Moment hierarchy for the transverse-field Ising ferromagnet on the anisotropic honeycomb lattice, J = (−0.3, −1), h = 1.5

Spins 1/2 with Pauli matrices X, Y, Z sit on the infinite anisotropic honeycomb lattice. Its 2D cell has two sites (A1, A2), and A2(−1,0) is A2 shifted by (−1,0) cells. Each cell's three bonds form two symmetry classes:
class 1, J₁ = −0.3: A1–A2, A1–A2(−1,0) (making chains)
class 2, J₂ = −1: A1–A2(0,−1) (making dimers)
H = Σ J ZᵢZⱼ − h Σ Xᵢ counts each bond once, with h = 1.5. Bound the ground-state energy per site, e.

Bounds and proved ranges are rounded outwards (lower ends down, upper ends up), and a tiny safety margin can shift even round values. Gaps and percentages come from the printed numbers.

Let z₁, z₂ be the means of ⟨ZZ⟩ over each class and x that of ⟨X⟩ over the sites. Then e = −0.3 z₁ − 0.5 z₂ − 1.5 x. A site's X term anticommutes with its half of its bonds, of norm 0.8. Their squares add, so e ≥ −√(1.5² + 0.8²) ≥ −1.7000.

Any state bounds e from above. These repeat a unit along the given cell vectors, perhaps with commuting or disjoint gates on top, so that interval arithmetic can evaluate them on the infinite lattice.
optimized unit | repeated by | e ≤
two unentangled spins | (1,0) (0,1) | −1.5031
two spins with 3 commuting gates exp(−iθSᶻSᶻ), one a bond, in local axes | (1,0) (0,1) | −1.5938
one 16-site cluster | (3,−2) (1,2) | −1.5916
one 16-site cluster joined by four 4-site gates | (2,0) (2,−4) | −1.5974

The matrix ⟨P†Q⟩ over any list of operators is positive semidefinite in every state. A ground state averaged over symmetries keeps its energy, so entries can be equated under translations and 4 point operations, and many vanish or coincide by spin symmetries and time reversal. Optimizing over the remaining entries, or moments, is a semidefinite program, whose dual certificate is verified in interval arithmetic. The list is centred on A1, with 1 included, and reach is the sum of an operator's sites' distances from the centre, in bonds. For example, with A1, A2, A2(0,−1), A2(−1,0) as sites 0 to 3, the matrix's real part includes
P \ Q | Z₀ | Z₁ | Z₂ | Z₃ | iY₀
Z₀ | 1 | z₁ | z₂ | z₁ | x
Z₁ | z₁ | 1 | ⟨Z₁Z₂⟩ | ⟨Z₁Z₃⟩ | 0
Z₂ | z₂ | ⟨Z₁Z₂⟩ | 1 | ⟨Z₁Z₂⟩ | 0
Z₃ | z₁ | ⟨Z₁Z₃⟩ | ⟨Z₁Z₂⟩ | 1 | 0
iY₀ | x | 0 | 0 | 0 | 1

rung | operators added (how many) | moments | e ≥ | relative gap to −1.5974 | uncertified z₁, z₂, x | seconds
1 | X, Y, Z to reach 1 (12); H's own bond strings to reach 1 (3) | 16 | −1.6213 | 1.5% | 0.27, 0.39, 0.90 | <0.1
2 | X, Y, Z to reach 3 (57); H's own bond strings to reach 3 (9) | 119 | −1.6007 | 0.21% | 0.14, 0.34, 0.93 | <0.1
3 | other Pauli strings on bonds to reach 3 (72) | 473 | −1.5985 | 0.069% | 0.12, 0.33, 0.93 | 0.1
4 | products of spins two steps apart to reach 2 (81) | 1020 | −1.5984 | 0.063% | 0.12, 0.33, 0.93 | 0.5
5 | three-spin products to reach 2 (81) | 1266 | −1.5984 | 0.063% | 0.12, 0.33, 0.93 | 0.9
6 | X, Y, Z to reach 7 (255); H's own bond strings to reach 7 (36); three-spin products to reach 3 (243) | 6573 | −1.5982 | 0.050% | 0.12, 0.32, 0.93 | 51
Three-spin products live on connected triples.

Starting from rung 5's −1.5984, each group of operators is either dropped or extended by one shell, and the extensions' gains were used to choose rung 6:
operators | e ≥ if dropped | next reach (how many) | moments | e ≥ if extended
X, Y, Z | −1.5998 | 4 (93) | 1950 | −1.5982
H's own bond strings | −1.5984 | 5 (21) | 1517 | −1.5984
other Pauli strings on bonds | −1.5985 | 5 (168) | 2755 | −1.5984
products of spins two steps apart | −1.5984 | not run | – | –
three-spin products | −1.5984 | 3 (243) | 1929 | −1.5984

Rung 6 raises the −1.7000 found by hand to −1.5982, with a separate certificate that isn't printed. So −1.5982 ≤ e ≤ −1.5974. Quantum Monte Carlo on 968 sites at temperature 1/10 gives an uncertified −1.5980 ± 0.0005. Minimizing and maximizing a mean under rung 5 and e ≤ −1.5974 bounds it too.
symmetry-averaged mean | rung 6, uncertified | best trial state | proved range
z₁ | 0.115 | 0.109 | 0.089 to 0.150
z₂ | 0.324 | 0.321 | 0.291 to 0.360
x | 0.934 | 0.936 | 0.918 to 0.946
ZZ on A1–A1(1,0) (2 steps) | 0.026 | not run | −0.005 to 0.068
ZZ on A1–A1(0,1) (2 steps) | 0.057 | not run | 0.036 to 0.092
ZZ on A1–A2(1,−1) (3 steps) | 0.021 | not run | −0.010 to 0.064
ZZ on A1–A2(−1,1) (3 steps) | 0.021 | not run | not run
ZZ on A1–A1(1,1) (4 steps) | 0.005 | not run | not run

At other values of h, rung 5 and a state with commuting gates, its repeating unit and angles chosen afresh for each row, give these bounds, beside the rung's uncertified means:
h | e ≥ | e ≤ | relative gap | z₁ | z₂ | x | ZZ on A1–A1(1,0)
0 | −0.8001 | −0.7999 | 0.025% | 1.00 | 1.00 | 0.00 | 1.00
0.5 | −0.8808 | −0.8801 | 0.080% | 0.88 | 0.90 | 0.33 | 0.88
1 | −1.1563 | −1.1438 | 1.1% | 0.36 | 0.54 | 0.78 | 0.28
2 | −2.0737 | −2.0717 | 0.097% | 0.08 | 0.25 | 0.96 | 0.01
2.5 | −2.5590 | −2.5579 | 0.043% | 0.06 | 0.20 | 0.98 | 0.01
3.5 | −3.5422 | −3.5417 | 0.014% | 0.04 | 0.14 | 0.99 | 0.003